A sum of squares for a cluster–Ising model on the complete graph of five sites

Each site has a spin ½ with Pauli matrices X, Y, Z, and a string is a product of these. Enclose the lowest eigenvalue E₀ of
  (a) H = −X₁Z₂Z₃Z₄Z₅ − Z₁X₂Z₃Z₄Z₅ − Z₁Z₂X₃Z₄Z₅ − Z₁Z₂Z₃X₄Z₅ − Z₁Z₂Z₃Z₄X₅ − X₁X₂ − X₁X₃ − X₁X₄ − X₁X₅ − X₂X₃ − X₂X₄ − X₂X₅ − X₃X₄ − X₃X₅ − X₄X₅
  (b) H = −3X₁Z₂Z₃Z₄Z₅ − 3Z₁X₂Z₃Z₄Z₅ − 3Z₁Z₂X₃Z₄Z₅ − 3Z₁Z₂Z₃X₄Z₅ − 3Z₁Z₂Z₃Z₄X₅ − Z₁Z₂ − Z₁Z₃ − Z₁Z₄ − Z₁Z₅ − Z₂Z₃ − Z₂Z₄ − Z₂Z₅ − Z₃Z₄ − Z₃Z₅ − Z₄Z₅

Bounds are rounded outwards (lower ones down, upper ones up). Percentages come from the rounded numbers as printed.

(a) Giving each term its own lowest eigenvalue, E₀ ≥ −15. The aim is to write the energy as a constant plus squares A†A, whose means cannot be negative. H is unchanged by the site permutations (1 2 3 4 5) and (1 2). Average the ground state over the group that these generate, and write ≃ between operators that then have equal means. Then H ≃ −5Z₁Z₂Z₃Z₄X₅ − 10X₁X₂. In A†A, two strings with real coefficients leave a cross term only if they commute, and a relative factor i reverses that. Take
  A₁ = 9X₁X₄ − 9X₃X₄ − Y₂Y₄ + Y₄Y₅ + iY₁Z₂Z₄Z₅ + iZ₂Y₃Z₄Z₅ − 5iZ₁Z₂Y₄Z₅
    A₁†A₁ = 191 − 162X₁X₃ + 18X₁Z₂Y₃Y₄Z₅ − 18Y₁Z₂X₃Y₄Z₅ − 90Z₁Z₂X₃Z₄Z₅ − 2Y₂Y₅ − 10Z₁X₂Z₅ + 10Z₁Z₂X₅ + 2Y₁Y₃ − 10X₁X₄ ≃ 191 − 172X₁X₂ − 90Z₁Z₂Z₃Z₄X₅
Let W = A₁†A₁, and compare it with the energy term by term:
operator | coefficient in W | in 18H
Z₁Z₂Z₃Z₄X₅ | −90 | −90
X₁X₂ | −172 | −180
1 | 191 | 0
So 18H ≃ W − 191 − 8X₁X₂. As ⟨W⟩ ≥ 0 and no string's mean exceeds 1 in size, E₀ ≥ (−191 − 8)/18 = −199/18 ≥ −11.0556.

For an upper bound, start from the uniform mixture with X₁X₄ = X₁X₅ = X₂X₅ = X₃X₅ = 1. With c = cos θ and s = sin θ, U = exp(iθG/2) has U†PU = cP + i·sPG if P anticommutes with G. Apply U in turn for
  G = Z₁Z₂Z₄Y₅, c₁ = 24/25, s₁ = 7/25
  G = Z₁Y₂Z₃Z₄, c₂ = 24/25, s₂ = 7/25
  G = Z₂Z₃Y₄Z₅, c₃ = 24/25, s₃ = 7/25
  G = Z₁Z₃Z₄Y₅, c₄ = 24/25, s₄ = 7/25
Only products of the fixed strings have nonzero means in the starting state, so ⟨X₁Z₂Z₃Z₄Z₅⟩ = s₃ = 7/25, ⟨Z₁X₂Z₃Z₄Z₅⟩ = c₂s₄ = 168/625, ⟨Z₁Z₂X₃Z₄Z₅⟩ = s₁ = 7/25, ⟨Z₁Z₂Z₃X₄Z₅⟩ = 0, ⟨Z₁Z₂Z₃Z₄X₅⟩ = s₂c₄ = 168/625, ⟨X₁X₂⟩ = c₃c₄ = 576/625, ⟨X₁X₃⟩ = c₁c₃ = 576/625, ⟨X₁X₄⟩ = c₃ = 24/25, ⟨X₁X₅⟩ = c₂c₃ = 576/625, ⟨X₂X₃⟩ = c₁c₄ = 576/625, ⟨X₂X₄⟩ = c₄ = 24/25, ⟨X₂X₅⟩ = c₂c₄ = 576/625, ⟨X₃X₄⟩ = c₁ = 24/25, ⟨X₃X₅⟩ = c₁c₂ = 576/625, ⟨X₄X₅⟩ = c₂ = 24/25. This gives ⟨H⟩ = −7/25 − 168/625 − 7/25 − 168/625 − 576/625 − 576/625 − 24/25 − 576/625 − 576/625 − 24/25 − 576/625 − 24/25 − 576/625 − 24/25 = −10.4672.

Hence −11.0556 ≤ E₀ ≤ −10.4672, a gap of 5.6% of the trial energy's depth below the spectrum's mean (at 0). Numerically (uncertified) E₀ ≈ −10.6402, so the lower bound has 71% of the slack.

(b) Term by term, E₀ ≥ −25. Average as before. Then H ≃ −15Z₁Z₂Z₃Z₄X₅ − 10Z₁Z₂. Take
  A₁ = 8 − 7X₁Z₂Z₃Z₄Z₅ − 2Z₁Z₄ − 4Z₁Z₅ − iZ₂Y₃Z₄Z₅ + iZ₂Z₃Z₄Y₅
    A₁†A₁ = 135 − 112X₁Z₂Z₃Z₄Z₅ − 32Z₁Z₄ − 64Z₁Z₅ + 14X₁X₃ − 14X₁X₅ + 16Z₄Z₅ − 8Z₁Z₂Z₃Z₄X₅ − 2X₃X₅ ≃ 135 − 120Z₁Z₂Z₃Z₄X₅ − 80Z₁Z₂ − 2X₁X₂
Let W = A₁†A₁:
operator | in W | in 8H
Z₁Z₂Z₃Z₄X₅ | −120 | −120
Z₁Z₂ | −80 | −80
X₁X₂ | −2 | 0
1 | 135 | 0
So 8H ≃ W − 135 + 2X₁X₂. Thus E₀ ≥ (−135 − 2)/8 = −137/8 = −17.125.

For an upper bound, take the state with Z₁Z₂Z₃Z₄X₅ = Z₁Z₂Z₃X₄Z₅ = Z₁Z₂X₃Z₄Z₅ = Z₁X₂Z₃Z₄Z₅ = X₁Z₂Z₃Z₄Z₅ = 1. Only products of the fixed strings have nonzero means, so ⟨Z₁Z₂⟩ = ⟨Z₁Z₃⟩ = ⟨Z₁Z₄⟩ = ⟨Z₁Z₅⟩ = ⟨Z₂Z₃⟩ = ⟨Z₂Z₄⟩ = ⟨Z₂Z₅⟩ = ⟨Z₃Z₄⟩ = ⟨Z₃Z₅⟩ = ⟨Z₄Z₅⟩ = 0. This gives ⟨H⟩ = −3 − 3 − 3 − 3 − 3 = −15.

Hence −17.125 ≤ E₀ ≤ −15, a gap of 14% of the trial energy's depth below the spectrum's mean (at 0). Numerically E₀ ≈ −16.5007, so the upper bound has 71% of the slack.